A sum of squares for an Ising–XXZ model on a graph of six sites and six bonds

Each site has a spin ½ with Pauli matrices X, Y, Z, and a string is a product of these. Enclose the lowest eigenvalue E₀ of
  (a) H = Z₁Z₂ + Z₂Z₃ + Z₂Z₄ + Z₂Z₅ + Z₂Z₆ + Z₅Z₆ + 4X₅X₆ + 4Y₅Y₆ + 4X₂X₃ + 4Y₂Y₃
  (b) H = Z₁Z₂ + Z₂Z₃ + Z₂Z₄ + Z₂Z₅ + Z₂Z₆ + Z₅Z₆ + 2X₂X₄ + 2Y₂Y₄ + 2X₅X₆ + 2Y₅Y₆
  (c) H = 3Z₁Z₂ + 3Z₂Z₃ + 3Z₂Z₄ + 3Z₂Z₅ + 3Z₂Z₆ + 3Z₅Z₆ + X₅X₆ + Y₅Y₆ + X₂X₄ + Y₂Y₄

Bounds are rounded outwards (lower ones down, upper ones up). Unless stated otherwise, percentages come from the rounded numbers as printed.

(a) Giving each term its own lowest eigenvalue, E₀ ≥ −22. The aim is to write the energy as a constant plus squares A†A, whose means cannot be negative. H is unchanged by the site permutations (1 4) and (5 6). Average the ground state over the group that these generate, and write ≃ between operators that then have equal means. Then H ≃ 2Z₁Z₂ + Z₂Z₃ + 2Z₂Z₅ + Z₅Z₆ + 4X₅X₆ + 4Y₅Y₆ + 4X₂X₃ + 4Y₂Y₃. In A†A, two strings with real coefficients leave a cross term only if they commute, and a relative factor i reverses that. Take
  A₁ = 1 + Z₂Z₅ + Z₂Z₆ + X₅X₆
    A₁² = 4 + 2Z₂Z₅ + 2Z₂Z₆ + 2X₅X₆ + 2Z₅Z₆ ≃ 4 + 4Z₂Z₅ + 2X₅X₆ + 2Z₅Z₆
  A₂ = 4Y₂ + 2Y₃ − 2iZ₂X₃ + iX₂Z₄
    A₂†A₂ = 25 + 16Y₂Y₃ + 16X₂X₃ + 8Z₂Z₄ − 8Z₂Z₃ ≃ 25 + 16Y₂Y₃ + 16X₂X₃ + 8Z₁Z₂ − 8Z₂Z₃
Let W = 2A₁² + A₂†A₂, and compare it with the energy term by term:
operator | coefficient in W | in 4H
Z₁Z₂ | 8 | 8
Z₂Z₃ | −8 | 4
Z₂Z₅ | 2·4 = 8 | 8
Z₅Z₆ | 2·2 = 4 | 4
X₅X₆ | 2·2 = 4 | 16
Y₅Y₆ | 0 | 16
X₂X₃ | 16 | 16
Y₂Y₃ | 16 | 16
1 | 2·4 + 25 = 33 | 0
So 4H ≃ W − 33 + 12Z₂Z₃ + 12X₅X₆ + 16Y₅Y₆. As ⟨W⟩ ≥ 0 and no string's mean exceeds 1 in size, E₀ ≥ (−33 − 12 − 12 − 16)/4 = −73/4 = −18.25.

For an upper bound, take these blocks side by side (unnormalized, with Z = 1 on ↑):
  3|↑↑↓⟩ − 4|↑↓↑⟩ on sites 1, 2 and 3, with ⟨Z₂⟩ = ⟨Z₁Z₂⟩ = −7/25, ⟨X₂X₃⟩ = ⟨Y₂Y₃⟩ = −24/25, ⟨Z₂Z₃⟩ = −1
  |↑⟩ on site 4, with ⟨Z₄⟩ = 1
  |↑↓⟩ − |↓↑⟩ on sites 5 and 6, with ⟨Z₅⟩ = ⟨Z₆⟩ = 0, ⟨X₅X₆⟩ = ⟨Y₅Y₆⟩ = ⟨Z₅Z₆⟩ = −1
A term's mean is the product of its parts' means in the blocks. This gives ⟨H⟩ = −7/25 − 1 − 7/25 − 1 + 4·(−1) + 4·(−1) + 4·(−24/25) + 4·(−24/25) = −18.24.

Hence −18.25 ≤ E₀ ≤ −18.24, a gap of 0.055% of the trial energy's depth below the spectrum's mean (at 0). Numerically (uncertified) E₀ ≈ −18.2462, so the upper bound has 62% of the slack. Of the unrounded lower bound's slack in the ground state, in shares rounded to add up, the squares in turn hold 0%, 100%, and the leftover terms 0%.

(b) Term by term, E₀ ≥ −14. H is unchanged by the site permutations (1 3) and (5 6). Average the ground state over the group that these generate, and write ≃ between operators that then have equal means. Then H ≃ 2Z₁Z₂ + Z₂Z₄ + 2Z₂Z₅ + Z₅Z₆ + 2X₂X₄ + 2Y₂Y₄ + 2X₅X₆ + 2Y₅Y₆. Take
  A₁ = 2X₂ + X₄ − iY₂Z₃ + iZ₂Y₄
    A₁†A₁ = 7 + 4X₂X₄ + 4Z₂Z₃ + 4Y₂Y₄ − 2Z₂Z₄ ≃ 7 + 4X₂X₄ + 4Z₁Z₂ + 4Y₂Y₄ − 2Z₂Z₄
  A₂ = Z₂Y₅ + 2Y₅Z₆ + Z₂Y₆ + 2Z₅Y₆
    A₂² = 10 + 4Z₂Z₆ + 2Y₅Y₆ + 8X₅X₆ + 4Z₂Z₅ ≃ 10 + 8Z₂Z₅ + 2Y₅Y₆ + 8X₅X₆
Let W = 2A₁†A₁ + A₂²:
operator | in W | in 4H
Z₁Z₂ | 2·4 = 8 | 8
Z₂Z₄ | 2·(−2) = −4 | 4
Z₂Z₅ | 8 | 8
Z₅Z₆ | 0 | 4
X₂X₄ | 2·4 = 8 | 8
Y₂Y₄ | 2·4 = 8 | 8
X₅X₆ | 8 | 8
Y₅Y₆ | 2 | 8
1 | 2·7 + 10 = 24 | 0
So 4H ≃ W − 24 + 8Z₂Z₄ + 4Z₅Z₆ + 6Y₅Y₆. Thus E₀ ≥ (−24 − 8 − 4 − 6)/4 = −21/2 = −10.5.

For an upper bound, take these blocks side by side:
  |↓⟩ on site 1, with ⟨Z₁⟩ = −1
  3|↑↓↓⟩ − 2|↓↓↑⟩ on sites 2, 3 and 4, with ⟨Z₂⟩ = 5/13, ⟨X₂X₄⟩ = ⟨Y₂Y₄⟩ = −12/13, ⟨Z₂Z₃⟩ = −5/13, ⟨Z₂Z₄⟩ = −1
  |↑↓⟩ − |↓↑⟩ on sites 5 and 6, with ⟨Z₅⟩ = ⟨Z₆⟩ = 0, ⟨X₅X₆⟩ = ⟨Y₅Y₆⟩ = ⟨Z₅Z₆⟩ = −1
This gives ⟨H⟩ = (−1)·(5/13) − 5/13 − 1 − 1 + 2·(−12/13) + 2·(−12/13) + 2·(−1) + 2·(−1) = −136/13 ≤ −10.4615.

Hence −10.5 ≤ E₀ ≤ −10.4615, a gap of 0.37% of the trial energy's depth below the spectrum's mean (at 0). Numerically E₀ ≈ −10.4721, so the lower bound has 72% of the slack. The squares hold 100%, 0%, and the leftover terms 0%.

(c) Term by term, E₀ ≥ −22. Average as before. Then H ≃ 6Z₁Z₂ + 3Z₂Z₄ + 6Z₂Z₅ + 3Z₅Z₆ + X₅X₆ + Y₅Y₆ + X₂X₄ + Y₂Y₄. Take
  A₁ = X₅X₆ − Y₅Y₆ − iZ₂Y₅X₆ − iZ₂X₅Y₆
    A₁†A₁ = 4 + 4Z₅Z₆ + 4Z₂Z₅ + 4Z₂Z₆ ≃ 4 + 4Z₅Z₆ + 8Z₂Z₅
  A₂ = 6Y₂ + Y₄ + 6iZ₁X₂ − iZ₂X₄
    A₂†A₂ = 74 + 12Y₂Y₄ + 72Z₁Z₂ + 12X₂X₄ − 2Z₂Z₄
Let W = 9A₁†A₁ + A₂†A₂:
operator | in W | in 12H
Z₁Z₂ | 72 | 72
Z₂Z₄ | −2 | 36
Z₂Z₅ | 9·8 = 72 | 72
Z₅Z₆ | 9·4 = 36 | 36
X₅X₆ | 0 | 12
Y₅Y₆ | 0 | 12
X₂X₄ | 12 | 12
Y₂Y₄ | 12 | 12
1 | 9·4 + 74 = 110 | 0
So 12H ≃ W − 110 + 38Z₂Z₄ + 12X₅X₆ + 12Y₅Y₆. Thus E₀ ≥ (−110 − 38 − 12 − 12)/12 = −43/3 ≥ −14.3334.

For an upper bound, start from the uniform mixture with Z₁Z₂ = Z₂Z₃ = Z₂Z₄ = Z₂Z₆ = Z₅Z₆ = −1. With c = cos θ and s = sin θ, U = exp(iθG/2) has U†PU = cP + i·sPG if P anticommutes with G. Apply U in turn for
  G = Z₂X₅Y₆, c₁ = 3/5, s₁ = −4/5
  G = Z₂Y₅X₆, c₂ = 4/5, s₂ = 3/5
  G = Z₁X₂Y₄, c₃ = 24/25, s₃ = 7/25
Only products of the fixed strings have nonzero means in the starting state, so ⟨Z₁Z₂⟩ = ⟨Z₂Z₃⟩ = −c₃ = −24/25, ⟨Z₂Z₄⟩ = ⟨Z₅Z₆⟩ = −1, ⟨Z₂Z₅⟩ = c₁c₂c₃ + s₁s₂c₃ = 0, ⟨Z₂Z₆⟩ = −c₁c₂c₃ − s₁s₂c₃ = 0, ⟨X₅X₆⟩ = ⟨Y₅Y₆⟩ = s₁c₂ − c₁s₂ = −1, ⟨X₂X₄⟩ = ⟨Y₂Y₄⟩ = −s₃ = −7/25. This gives ⟨H⟩ = 3·(−24/25) + 3·(−24/25) + 3·(−1) + 3·(−1) − 1 − 1 − 7/25 − 7/25 = −14.32.

Hence −14.3334 ≤ E₀ ≤ −14.32, a gap of 0.094% of the trial energy's depth below the spectrum's mean (at 0). Numerically E₀ ≈ −14.3246, so the lower bound has 66% of the slack. The squares hold 0%, 100%, and the leftover terms 0%.